A one-dimensional cluster A₃B with contact forces

The real line holds three bosons A of mass 4 and one particle B of mass 3. H = Σpᵢ²/2mᵢ + Σgᵢⱼδ(xᵢ − xⱼ) over six pairs (ħ = 1), where g(AA) = 1 and g(AB) = −4. Is A₃B stable, and where is the bottom E of its spectrum?

Decimal bounds, including those on the margin of stability, are rounded outwards (lower ones down, upper ones up). Percentages come from the printed bounds.

A pair of reduced mass μ has the cusp exp(−κ|x|), with κ = −μg: κ(AA) = −1 × 2 = −2 and κ(AB) = 4 × 12/7 = 48/7. So AB is bound at −½ × 48/7 × 4 = −96/7.

Hall–Post: the internal kinetic energy is the sum of the pairs' relative ones with weights (mᵢ + mⱼ)/15, and each weight divides that pair's energy. Dropping the AA repulsion leaves E ≥ −3 × (96/7)/(7/15) = −4320/49 ≥ −88.1633.

Barta: E is at least the least Hψ/ψ of any positive ψ. The product ψ of the six cusps cancels every δ, and decays in each gap at the rate a = Σκ of the pairs spanning it. With vᵢ = −∂ᵢ ln ψ/mᵢ, the two orderings up to reflection have
ordering | a | v | Hψ/ψ = −Σ½mv² | probability
AAAB | 20/7, 68/7, 144/7 | −5/7, −12/7, −19/7, 48/7 | −50/49 − 288/49 − 722/49 − 3456/49 = −4516/49 | 5/41
AABA | 20/7, 68/7, 20/7 | −5/7, −12/7, 16/7, 5/7 | −50/49 − 288/49 − 384/49 − 50/49 = −772/49 | 36/41
The least value, in AAAB, proves E ≥ −4516/49 ≥ −92.1633. The probabilities go as 1/Πa, and averaging gives E ≤ −1028/41 ≤ −25.0731.

The v need not be a gradient. Squaring ∂ᵢ + mᵢvᵢ proves E ≥ −max Σ½mv² whenever the separation speeds of two neighbours, before and after their exchange, add up to at least −2g: −2 for AA and 8 for AB. The optimum rounds to this, with v reversed and negated in mirror images.
ordering | v | Σ½mv²
AAAB | −0.08, −1.08, −2.08, 4.34 | 39.2518
AABA | −1.55, −2.55, 1.45, 3.03 | 39.32555
In AABA, for instance, AA has 2 × (−1) = −2, AB has 4 + 4 = 8 with ABAA and BA has 1.58 + 6.42 = 8 with AAAB. Hence E ≥ −39.32555.

For an upper bound, let the rate in a gap depend freely on the two groups that it separates: a = 6.7 for A–A₂B, 16.7 for B–A₃ and 12.6 for A₂–AB.
ordering | probability | v | Σ½mv² | contacts Σga
AAAB | 0.2863 | −1.675, −1.475, −1.025, 167/30 | 58.55 | 6.7 + 12.6 − 66.8 = −47.5
AABA | 0.7137 | −1.675, −1.475, 59/30, 1.675 | 21.38 | 6.7 − 50.4 − 26.8 = −70.5
The unrounded entries give E ≤ −31.8964, and sums of 3, 8 and 24 such functions, with identical particles told apart and then symmetrized, give −33.2755, −33.7154 and −33.8397 (1.5 s).

Against E ≤ −33.8397, relative gaps are 161% for Hall–Post, 172% for Barta and 16% for the unrounded v, whose bound is −39.2899 (10 ms). Dropping the AA repulsion lowers that to −48.150. Uncertified, the optimum's multipliers (and the trial state) give probability 0.518 (0.656) to AABA and 0.482 (0.344) to AAAB, while ⟨δ⟩ is 1.88 (3.13) for AA and 7.02 (6.42) for AB.

The same bound on the fragments gives thresholds of at least −27.1410 for A + A₂B, −96/7 for A₂ + AB and 0 for B + A₃. So A₃B is stable, by at least 6.6987, or about 20% of |E|.